Weighted clusters for the spin-1 bilinear-biquadratic model on the J₁–J₂–J₃ honeycomb lattice, J = (−1, −0.6, −0.5), b = 4

Spins 1 sit on the infinite J₁–J₂–J₃ honeycomb lattice. Its 2D cell has two sites (A1, A2), and A2(−1,0) is A2 shifted by (−1,0) cells. Each cell's twelve bonds form three symmetry classes:
class 1, J₁ = −1: A1–A2, A1–A2(−1,0), A1–A2(0,−1) (first neighbours, making a connected net)
class 2, J₂ = −0.6: A1–A1(1,0), A1–A1(0,1), A1–A1(1,−1), A2–A2(1,0), A2–A2(0,1), A2–A2(1,−1) (second neighbours, making separate nets)
class 3, J₃ = −0.5: A1–A2(1,−1), A1–A2(−1,1), A1–A2(−1,−1) (third neighbours, making separate nets)
H = Σ J [Sᵢ·Sⱼ + b (Sᵢ·Sⱼ)²] counts each bond once, with b = 4 and ħ = 1. Bound the ground-state energy per site, e.

Bounds are rounded outwards (lower ones down, upper ones up), and a tiny safety margin can shift even round values. Gaps and percentages come from the printed numbers.

Let c₁, c₂, c₃ be the means of ⟨S·S⟩ over each class and q₁, q₂, q₃ those of ⟨(S·S)²⟩ over each class. Then e = −1.5 c₁ − 1.8 c₂ − 0.75 c₃ − 6q₁ − 7.2 q₂ − 3q₃. One bond has S·S = −2, −1, 1 at total spin 0, 1, 2, with levels −14, −3, −5 in class 1; −8.4, −1.8, −3 in class 2; −7, −1.5, −2.5 in class 3. Term by term, e ≥ −(3/2) × 14 − 3 × 8.4 − (3/2) × 7 = −56.7000.

Any state bounds e from above. These repeat a unit along the given cell vectors, perhaps with commuting or disjoint gates on top, so that interval arithmetic can evaluate them on the infinite lattice.
optimized unit | repeated by | e ≤
two unentangled spins | (1,0) (0,1) | −32.4 + 10⁻⁶
one 10-site cluster | (2,−3) (1,1) | −33.0413
two 10-site clusters joined by six 3-site gates | (3,2) (2,−2) | −33.2360

For Anderson's cluster bound, spread one cell's total couplings, −3 for c₁, −3.6 for c₂, −1.5 for c₃, −12 for q₁, −14.4 for q₂ and −6 for q₃, over the matching terms in a cluster, to make an operator W. Averaged over its symmetry copies, ⟨W⟩ = 2e in the ground state, so e ≥ λ/2 for its lowest eigenvalue λ. The weights can be tuned, and other terms added with weights that cancel over equivalent places, since neither changes that average. These are six of 49 clusters tried with tuned weights, each the best trade-off of bound and simplicity in its size range, except V, picked as a weaker contrast:
I, A1 with three of its twelve neighbours: A1, A2(−1,−1), A2(−1,0), A2(0,−1)
II, A1 with four of its twelve neighbours: A1, A2(−1,0), A2(0,−1), A1(−1,0), A1(0,−1)
III, A1 with six of its twelve neighbours: A1, A2, A2(−1,0), A2(0,−1), A2(−1,−1), A1(−1,0), A1(0,−1)
IV, a tetrahedron with four of its 20 neighbours: A1, A2, A1(1,−1), A2(1,−1), A1(1,0), A2(0,−1), A1(0,−1), A2(1,0)
V, a class-3 bond with six of its 18 neighbours: A1, A2(1,−1), A2(−1,0), A1(2,−1), A1(0,1), A1(0,−1), A2(1,0), A2(1,−2)
VI, a square with six of its 24 neighbours: A1, A1(1,0), A2(0,1), A2(−1,1), A2, A1(0,1), A2(1,0), A2(−1,0), A1(1,1), A1(−1,1)

The table has certified lower bounds on e, with the number of free weights in brackets. The gap is from a row's best bound to the best trial state's energy, relative to 11.6360, that state's depth below the infinite-temperature energy −21.6.
cluster | sites | bonds by class | equal weights | tuned weights | added pair terms | added four-site terms | gap | seconds
I | 4 | 2+3+1 | −40.5001 | −40.5001 (2) | none free | none free | 62% | <0.1
II | 5 | 4+4+2 | −37.2920 | −37.2874 (6) | none free | −37.2874 (7) | 35% | 0.1
III | 7 | 7+8+3 | −36.1514 | −35.9193 (16) | none free | −35.9192 (34) | 23% | 1
IV | 8 | 8+10+3 | −36.3002 | −35.9167 (10) | none free | −35.9167 (20) | 23% | 1
V | 8 | 2+4+7 | −39.5353 | −37.7036 (4) | −37.4797 (8) | −37.4445 (17) | 36% | 1
VI | 10 | 11+14+6 | −35.6458 | −35.1154 (14) | −35.1153 (16) | not run | 16% | 13
On VI, tuned weights close 22% of the gap from −35.6458 and added pair terms 0.0041%. The 7 sites of III beat the 8 of V by 1.5253.

Number the sites of IV from 1 to 8. Each row's terms share its weight evenly.
for | terms | equal weight | mean in a ground state of that W | tuned weight
c₁ | 1–2, 3–4 | −0.75 | −0.289 | −0.66
c₁ | 1–6, 2–5, 3–6, 4–5 | −1.5 | −0.227 | 11.93
c₁ | 5–8, 6–7 | −0.75 | −0.537 | −14.27
c₂ | 1–3, 2–4 | −0.72 | −0.219 | 8.35
c₂ | 1–5, 2–6, 3–5, 4–6 | −1.44 | −0.273 | 7.82
c₂ | 1–7, 2–8, 3–7, 4–8 | −1.44 | −0.518 | −19.77
c₃ | 1–4, 2–3 | −1 | −0.425 | −2.99
c₃ | 5–6 | −0.5 | −0.416 | 1.49
q₁ | 1–2, 3–4 | −3 | 2.251 | −3.77
q₁ | 1–6, 2–5, 3–6, 4–5 | −6 | 2.223 | 6.56
q₁ | 5–8, 6–7 | −3 | 2.508 | −14.79
q₂ | 1–3, 2–4 | −2.88 | 2.216 | 5.32
q₂ | 1–5, 2–6, 3–5, 4–6 | −5.76 | 2.233 | 1.75
q₂ | 1–7, 2–8, 3–7, 4–8 | −5.76 | 2.486 | −21.47
q₃ | 1–4, 2–3 | −4 | 2.390 | −6.11
q₃ | 5–6 | −2 | 2.377 | 0.11
Equal weights let q₂ be 2.216 on 1–3 but 2.486 on the equivalent 1–7. Tuning gives these two terms the weights 2.7 and −5.4, and both means become 2.305 in a mixture of the tuned W's lowest states. For total Sᶻ = 0, 1, 2, 3, 4, W's lowest levels are −71.8406, −71.8273, −71.3450, −69.8392, −67.7207, and no other sector goes below the least of them. With these rounded weights, interval Cholesky factorization proves W ≥ −71.8406, so e ≥ −35.9203. The table's −35.9167 comes from a separate certificate, with the weights tuned to seven decimals.

The best lower bound is the table's entry for VI with added pair terms, whose certificate isn't printed. So −35.1153 ≤ e ≤ −33.2360, which is 0.8360 to 2.7153 below the unentangled state's −32.4.
uncertified mean | optimum of cluster VI | best trial state | difference × coefficient in e
c₁ | −0.2492 | −0.2200 | −0.0438
c₂ | −0.2216 | −0.0601 | −0.2907
c₃ | −0.1830 | −0.0358 | −0.1104
q₁ | 2.2484 | 2.1955 | 0.3174
q₂ | 2.2204 | 2.0217 | 1.4306
q₃ | 2.1825 | 1.9906 | 0.5757
The last column adds up to 1.8788, which differs from cluster VI's gap of 1.8793 as its optimum's means are only approximate.

Retuning cluster IV, without added terms, at other values of b gives these bounds, beside some of its uncertified means:
b | e ≥ | q₁ | q₂ | q₃
1 | −8.1001 | 1.79 | 1.79 | 1.79
2 | −17.3671 | 2.28 | 2.30 | 2.28
3 | −26.6410 | 2.28 | 2.30 | 2.28
5 | −45.1931 | 2.28 | 2.31 | 2.28
6 | −54.4698 | 2.28 | 2.31 | 2.28
8 | −73.0239 | 2.28 | 2.31 | 2.28
Used as a trial state at another b, the original ground state has energy e + (−1.5 q₁ − 1.8 q₂ − 0.75 q₃)(b − 4), which can't be below that row's bound. Since e ≤ −33.2360, b = 8 gives 1.5 q₁ + 1.8 q₂ + 0.75 q₃ ≤ (−73.0239 + 33.2360)/(−4) ≤ 9.947 and b = 1 gives 1.5 q₁ + 1.8 q₂ + 0.75 q₃ ≥ (−8.1001 + 33.2360)/3 ≥ 8.378.